Barta's bound for the XY model on a 10-site fragment of the body-centred cubic lattice

For 10 spins 1/2, H = Σ (SᵢˣSⱼˣ + SᵢʸSⱼʸ) over 17 bonds: 1–3, 1–4, 1–5, 2–4, 2–5, 3–6, 3–8, 4–6, 4–7, 4–8, 4–9, 5–8, 5–9, 6–10, 7–10, 8–10, 9–10. Bound the lowest energy E with total Sᶻ = 0, and the step from E to the lowest energy with Sᶻ = 1.

Bounds are rounded outwards (lower ones down, upper ones up) unless marked “about”, and the stars' minima are rounded down. Errors and the step's range come from the printed bounds.

Rotating the sublattice {3,4,5,10} by π about z (Marshall) makes every exchange element −1/2, so E ≥ min Hψ/ψ for any ψ > 0 on the 252 configurations with 5 spins down. If a counts antiparallel bonds, ψ = 1 has Hψ/ψ = −0.5a. As a is at most 15 and averages 17×2×5×5/(10×9) = 85/9, −7.5 ≤ E ≤ −4.722.

Take ψ = tᵃ with t = 1.13. Exchanging an antiparallel bond's spins adds −½t^(the change in a) to the diagonal energy. The worst configuration at each a:
a | configurations | down spins of the worst | Hψ/ψ
15 | 4 | {1,2,6,8,9} | −½(2t⁻³ + 5t⁻⁴ + 6t⁻⁵ + 2t⁻⁶) ≥ −4.335
14 | 6 | {1,2,6,7,8} | −½(2t⁻² + 2t⁻³ + 6t⁻⁴ + 3t⁻⁵ + t⁻⁶) ≥ −4.371
13 | 2 | {1,2,6,7,9} | −½(4t⁻² + 4t⁻³ + 2t⁻⁴ + 3t⁻⁵) ≥ −4.380
12 | 10 | {1,5,6,7,8} | −½(t³ + t² + t⁻¹ + 5t⁻² + 3t⁻³ + t⁻⁴) ≥ −5.107
11 | 30 | {4…8} | −½(3t + 4 + 3t⁻¹ + t⁻²) ≥ −5.415
10 | 64 | {2,3,4,8,9} | −½(2t² + 3t + 4 + t⁻¹) ≥ −5.415
9 | 62 | {2,3,4,7,8} | −½(t³ + 4t² + 2t + 2) ≥ −5.406
8 | 48 | {1,2,4,6,7} | −½(t⁶ + t⁵ + 2t² + 2t + 2) ≥ −5.370
7 | 22 | {1,2,3,4,6} | −½(t⁵ + 3t³ + 3t²) ≥ −5.001
6 | 4 | {1,2,3,5,8} | −½(t⁵ + 2t⁴ + t³ + 2t²) ≥ −4.551
So E ≥ −5.415. Raising t worsens the row a = 10, and lowering it a = 11. Numerically, those values of a hold 28% and 17% of the true state's weight.

For comparison, a star of d bonds with Sᶻ = m has its lowest level at −Δ/4 − ½√((d+1)²/4 + (Δ² − 1)m²) if |m| ≤ (d − 1)/2, where Δ = 0 is the zz coupling. Its polarized states, at Δd/4, lie higher. H is the sum of the stars of 3, 4 and 6 bonds around {3,4,5,10}, with the minima −4/4, −½√(2.5² − 1×0.5²) and −½√(3.5² − 1×0.5²), so E ≥ −1 − 2×1.225 − 1.733 = −5.183.

The eigenvector certifies −4.92194 ≤ E ≤ −4.92193. Barta's and Rayleigh's bounds, each optimized, with parameters counted after symmetry and errors relative to that upper end:
  tᵃ (1 parameter): −5.415 (10%) and −4.890 (0.65%)
  a factor per bond (10 parameters): −5.151 (4.7%) and −4.911 (0.22%)
  + pairs at distance 2 (20 parameters): −4.972 (1.0%) and −4.92125 (0.014%)
  + all pairs (20 parameters): −4.972 (1.0%) and −4.92125 (0.014%)
Rayleigh's best t is about 1.112, and at its unrounded value Barta's bound is about −5.421.

With 4 spins down, such functions give [−4.824, −4.7416]. So by them alone the step lies between −4.824 + 4.92125 = 0.09725 and −4.7416 + 4.972 = 0.2304. That sector's eigenvector certifies [−4.74341, −4.74340], and the two eigenvectors narrow the difference to [0.17852, 0.17854].